Ground-state bootstrap of coupled anharmonic modes

On the whole of ℝ², with ħ = 1, H = ½(p_x² + p_y²) + V and
  V = 0.5x² + 0.25x⁴ − 2y² + 0.25y⁴ − 0.1x²y² + 0.5y.
Bound the ground energy E₀ on both sides.

Bounds, including derived ones, are rounded outwards (lower ones down, upper ones up). Widths and growth factors come from the printed numbers, and keep two significant digits.

The ground state is invariant under x → −x. The partial derivatives of V are
  V_x = x³ − 0.2xy² + x
  V_y = −0.2x²y + y³ − 4y + 0.5
Stationarity, ⟨[H, O]⟩ = 0, gives
  O = xp_x: ⟨p_x²⟩ = ⟨x⁴⟩ − 0.2⟨x²y²⟩ + ⟨x²⟩
  O = yp_y: ⟨p_y²⟩ = −0.2⟨x²y²⟩ + ⟨y⁴⟩ − 4⟨y²⟩ + 0.5⟨y⟩
  O = p_y: −0.2⟨x²y⟩ + ⟨y³⟩ − 4⟨y⟩ + 0.5 = 0
So E₀ = ⟨ε⟩, with ε = 0.75x⁴ − 0.3x²y² + 0.75y⁴ + x² − 4y² + 0.75y.

Every state has ⟨O†O⟩ ≥ 0, and the ground state also has ⟨O†[H, O]⟩ ≥ 0, as O cannot lower its energy. For O = ∂_x + W, with a polynomial W, these are ⟨P⟩ ≥ 0 and ⟨N⟩ ≥ 0, where
  P = xV_x + W² − W_x, N = ½V_xx − 2WV_x + 0.5|∇W|², and likewise in the other variables.

From below:
  O = ∂_x + 0.9x: P₁ = x⁴ − 0.2x²y² + 1.81x² − 0.9
  O = ∂_y + 2 + 0.1y + 0.1x² − 0.5y²: P₂ = 0.01x⁴ − 0.3x²y² + 1.25y⁴ + 0.02x²y − 0.1y³ + 0.4x² − 5.99y² + 1.9y + 3.9
  ε − 0.5P₁ − 0.5P₂ = 0.245x⁴ − 0.05x²y² + 0.125y⁴ − 0.01x²y + 0.05y³ − 0.105x² − 1.005y² − 0.2y − 1.5
This equals −3.66 + vᵀGv, where the positive pivots of G's Gaussian elimination show that it is a sum of squares:
  v = (y², x², y, 1), G = [0.125, −0.025, 0.025, −0.506; −0.025, 0.245, −0.005, −0.0525; 0.025, −0.005, 0.007, −0.1; −0.506, −0.0525, −0.1, 2.16], pivots ≈ 0.13, 0.24, 0.0020, 0.013
Hence E₀ ≥ −3.66.

From above:
  O = ∂_x + 1.6x: N₃ = −3.2x⁴ + 0.64x²y² − 1.7x² − 0.1y² + 1.78
  O = ∂_y + 0.7y: N₄ = 0.28x²y² − 1.4y⁴ − 0.1x² + 7.1y² − 0.7y − 1.755
  −ε − 0.37N₃ − 0.55N₄ − 0.06V_y = 0.434x⁴ − 0.0908x²y² + 0.02y⁴ + 0.012x²y − 0.06y³ − 0.316x² + 0.132y² − 0.125y + 0.27665
This equals 0 + vᵀGv:
  v = (y², x², y, 1), G = [0.02, −0.0454, −0.03, 0.02; −0.0454, 0.434, 0.006, −0.158; −0.03, 0.006, 0.092, −0.0625; 0.02, −0.158, −0.0625, 0.27665], pivots ≈ 0.020, 0.33, 0.035, 0.14
Hence E₀ ≤ 0.

Give weight 1 to x and y and weight 2 to each momentum. Both conditions, for all O up to a total weight, and stationarity, for products of two such O, form a semidefinite program in the moments. Its least and greatest ⟨H⟩ bound E₀, and its duals are checked exactly. The width between the bounds is relative to the zero-point energy, E₀ − min V ≈ 1.88.

constraints | free moments | lower | upper | width | seconds
⟨V⟩ with position moments only | 8 | −5.0152 | none | — | 0.02
weight 2, without ⟨O†[H, O]⟩ ≥ 0 | 7 | −3.64 | none | — | 0.03
weight 2 (8 operators) | 10 | −3.64 | −0.20 | 1.8 | 0.05
weight 3 (16 operators) | 20 | −3.153 | −0.54 | 1.4 | 0.09
weight 4 (30 operators) | 30 | −3.13279 | −1.20 | 1.0 | 0.3
weight 5 (50 operators) | 48 | −3.132271 | −1.26 | 1.0 | 1
weight 6 (80 operators) | 65 | −3.13225899 | −3.13066 | 8.5×10⁻⁴ | 4
weight 7 (120 operators) | 93 | −3.13225876 | −3.13225870 | 3.2×10⁻⁸ | 21

Trial states give E₀ ≤ −3.1306 (Hartree product) and E₀ ≤ −3.13225874 (60 oscillator states a variable). The bootstrap's upper bound passes the first at weight 6.

With constraints left out at weight 6, each bound's distance from the opposite end of the best interval, [−3.13225876, −3.13225874], grows by the factor in brackets:

restriction | lower | upper
momenta appear in no product | −3.143 (×43000) | −0.45 (×1700)
no O above weight 2 mixes variables | −3.132279 (×81) | −1.26 (×1200)
⟨O†O⟩ only without momenta | −3.1322599 (×4.6) | −2.52 (×380)
⟨O†O⟩ only to weight 5 | −3.13225961 (×3.5) | −2.79 (×210)
no O of weight 6 acts on x | −3.1322598 (×4.2) | −1.80 (×830)

The same constraints bound other means. The further columns are uncertified.

mean of | certified at weight 6 | a loose optimum at weight 2, without ⟨O†[H, O]⟩ ≥ 0 | Hartree product state
y | [−1.9464, −1.9431] | −0.061 | −1.95
x² | [0.43169, 0.43172] | 0.5766 | 0.43
y² | [3.97663, 3.97716] | 4.12 | 3.98
x²y² | [1.74996, 1.75024] | 2.38 | 1.71
x⁴ | [0.50920, 0.50923] | 0.3324 | 0.50
p_x² | [0.59089, 0.59091] | 0.43 | 0.59

The loose optimum has ⟨x⁴⟩/⟨x²⟩² = 1.00, as if |x| took a single value, while the true ratio is in [2.732, 2.733]. The variance of x is at least 0.431, so the dipole sum rule makes its polarizability at least 4 × 0.431² ≥ 0.743. The harmonic approximation min V + ½Σω, with min V ≈ −5.015 and ω ≈ 0.39, 2.95, gives −3.345, which is provably too low.